Thermal correlation of the spin-½ Heisenberg antiferromagnet on the chain at T = 6

The infinite chain has a site at each integer. Bonds join sites that differ by 1. Each site has Pauli matrices σ = (X, Y, Z), and H is the sum of σᵢ·σⱼ over bonds. Bound ⟨Z₁Z₂⟩, where spin 1 is on the site at 0 and spin 2 is on the site at 1, in any equilibrium state at temperature T = 6 that has all of H's symmetries.

Bounds are rounded outwards (lower ones down, upper ones up), unless marked "about". Gaps come from the printed numbers.

In equilibrium no local operator a can lower the free energy, which gives the energy–entropy balance ⟨a†[H,a]⟩/T ≥ ⟨a†a⟩ ln(⟨a†a⟩/⟨aa†⟩). The right side is convex, and so at least its tangent (1 + t)⟨a†a⟩ − c⟨aa†⟩ whenever c ≥ eᵗ.

Let spins 3 and 4 be those at positions −1 and 2. Then [H, Z₁] = −2iY₁X₂ − 2iY₁X₃ + 2iX₁Y₂ + 2iX₁Y₃, and so on. Symmetry, with complex conjugation, reduces the averages needed below to m₁ = ⟨Z₁Z₂⟩ and m₂ = ⟨Z₂Z₃⟩. Each inequality is scaled to whole numbers.

For a lower bound:
a = X₂ − X₁ − iY₁Z₂ + iZ₁Y₂ has ⟨a†a⟩ = 4 − 12m₁, ⟨aa†⟩ = 4 + 4m₁ and ⟨a†[H,a]⟩ = 16 − 72m₁ + 24m₂, and with t = 1, c = 11/4 gives 17 + 69m₁ + 12m₂ ≥ 0.
The positive operator (1 − X₂X₃)(1 − Y₂Y₃) gives 1 − 3m₂ ≥ 0.
Added with weights 1, 4, these make 21 + 69m₁ ≥ 0. So m₁ ≥ −7/23, about −0.304.

For an upper bound:
a = X₁X₂ + Y₁Y₂ + Z₁Z₂ has ⟨a†a⟩ = 3 − 6m₁, ⟨aa†⟩ = 3 − 6m₁ and ⟨a†[H,a]⟩ = −24m₁ + 24m₂, and with t = 0, c = 1 gives −m₁ + m₂ ≥ 0.
a = X₂ − X₁ + iY₁Z₂ − iZ₁Y₂ has ⟨a†a⟩ = 4 + 4m₁, ⟨aa†⟩ = 4 − 12m₁ and ⟨a†[H,a]⟩ = −16 − 40m₁ − 8m₂, and with t = −1/2, c = 5/8 gives −13 − 97m₁ − 8m₂ ≥ 0.
Added with weights 7, 1, these make −13 − 104m₁ − m₂ ≥ 0. As no m exceeds 1 in size, m₁ ≤ −3/26, about −0.115.

Imposing this for every a on k connected sites, at 12 equally spaced t up to ±1.1, with stationarity and positive density matrices on k + 1 sites, is a semidefinite program. Gaps are relative to the size of a 14-site cluster's uncertified −0.18.
k | shapes of k sites | unknown averages | m₁ ≥ | m₁ ≤ | gap | time
1 | 1 | 1 | −1.000 | 0.004 | 558% | 0.4 s
2 | 1 | 2 | −0.300 | −0.129 | 95% | 0.1 s
3 | 1 | 7 | −0.226 | −0.150 | 42% | 0.3 s
4 | 1 | 16 | −0.202 | −0.167 | 19% | 4 s

At k = 4, the range is [−0.623, 0.334] without the balance inequalities, [−0.555, −0.167] with only the negative t, [−0.202, −0.117] with only the positive t, and [−0.206, −0.166] with four t up to ±0.9. Leaving out stationarity changes neither end by as much as 0.001. At other temperatures, with the t spaced to suit, it is [−0.045, −0.042] at T = 24, [−0.093, −0.085] at T = 12, [−0.412, −0.286] at T = 3 and [−0.623, −0.387] at T = 3/2. At T = 3/2 the correlation is proved to be below −1/3, so the pair is entangled.